O(4) quantum rotors on the square lattice

Each site of the infinite square lattice has a unit vector n with 4 components, whose squared angular momentum L² has levels l(l + 2). A site has 4 neighbours.
H = ½ Σ L_i² − (3/2) Σ_⟨ij⟩ n_i·n_j.
Bound the ground-state energy per site, e.

Bounds are rounded outwards (lower ones down, upper ones up). Gaps come from the printed bounds.

Write the coupling as −3n·γn, where the matrix γ has 1/4 on bonds. Then −1 ≤ γ ≤ 1, and dropping L² gives e ≥ −3. Next give each bond the share |γ_ij| of its ends' kinetic energy. Its ground state is rotation invariant, and there it is |γ_ij| times the pendulum L² − 6 cos θ, with cos θ = n_i·n_j, which is tridiagonal on the zonal harmonics C_l, since cos θ C_l = ((l + 2)C_(l+1) + l C_(l−1))/(2l + 2). Its off-diagonal entries are negative, so putting any positive numbers in place of the C_l bounds it by the least ratio of a row's value to its C_l. Successive ratios C_l/C_(l−1) = 0.357, 0.209, 0.135, 0.107, 1, 1, … give at least −2.143. The shares add up to ½ per site, so e ≥ −1.072.

Completing a square gives L_i² ≥ div F_i − F_i² for any tangent field F_i. For a matrix B = b(γ), let F_i be the part of (Bn)_i tangent to the sphere, and s = n_i·(Bn)_i. Then L_i² ≥ 3(B_ii − s) + s² − (Bn)_i², and s² − 3s ≥ −9/4. What is left of H is a quadratic form in unit vectors, which its extreme eigenvalue bounds, so
e ≥ (3/2) tr b − 9/8 − ½ max(b² + 6γ),
with the trace taken per site and the maximum over −1 ≤ γ ≤ 1. Closed walks give tr γ² = 4/4² = 1/4, tr γ⁴ = 36/4⁴ and tr γ⁶ = 400/4⁶, while tr γ = tr γ³ = tr γ⁵ = 0.
b = 2.27 − 1.32γ has tr b = 2.27 and b² + 6γ = 5.1529 + 0.0072γ + 1.7424γ² ≤ 6.903, so e ≥ −1.172.
b = 2.49 − 1.36γ − 0.58γ² has tr b = 2.345 and b² + 6γ = 6.2001 − 0.7728γ − 1.0388γ² + 1.5776γ³ + 0.3364γ⁴ ≤ 6.306, so e ≥ −0.761.
b = 2.48 − 1.21γ − 0.55γ² − 0.34γ³ has tr b = 2.3425 and b² + 6γ = 6.1504 − 0.0016γ − 1.2639γ² − 0.3554γ³ + 1.1253γ⁴ + 0.374γ⁵ + 0.1156γ⁶ ≤ 6.151, so e ≥ −0.687.
The spherical model's b = √(6 − 6γ) has tr b ≥ 2.3467 by Gauss quadrature, so e ≥ −0.605, which is the spin-wave energy less 9/8.

From above, independent rotors with |ψ|² = exp(κ cos θ) have ⟨cos θ⟩ = m(κ) = I₂(κ)/I₁(κ) and energy (3/8)κm − 3m². At κ = 3.3, m = 0.5989 and e ≤ −0.334. The bound from a Jastrow state, |ψ|² = exp(−0.49 × potential energy), is only −0.266.

The table collects the lower bounds, by the degree of b. Gaps to −0.334 are relative to the best trial state's |e|, 0.334.
method | e ≥ | gap | seconds
single bonds | −1.072 | 221% | –
degree 1 | −1.172 | 251% | 0.005
degree 2 | −0.761 | 128% | 0.009
degree 3 | −0.687 | 106% | 0.03
degree 5 | −0.634 | 90% | 0.04
degree 8 | −0.615 | 84% | 0.06
square root | −0.605 | 81% | 0.09
So −0.605 ≤ e ≤ −0.334. Second-order perturbation theory gives −(2 × 9/4)/12 ≈ −0.375, which isn't excluded. Spin waves give −3 + 3/2 × 2.347 ≈ 0.52, above a trial state.
The structure factor S(k) averages to n² = 1 over the zone. For k ≠ 0, reflection positivity caps each component's susceptibility at 1/ε, with ε = 6(1 − γ(k)), and its double commutator with H is 3/4. So S(k) ≤ ½√(12/ε), whose average is at most ½√12 × 0.525. The rest, at least 0.090, must sit at k = 0, which proves long-range order.

With the coupling scaled, and the better lower bound's gap relative to the size of the upper bound:
factor | e ≥ (bonds) | e ≥ (square root) | e ≤ | state | gap
1/8 | −0.02326 | −0.00785 | −0.00579 | Jastrow | 36%
1/4 | −0.0908 | −0.0318 | −0.0225 | Jastrow | 41%
1/2 | −0.332 | −0.134 | −0.082 | Jastrow | 63%
2 | −3.00 | −2.15 | −1.77 | product | 21%
4 | −7.48 | −6.09 | −5.61 | product | 8.6%
16 | −38.30 | −35.05 | −34.24 | product | 2.4%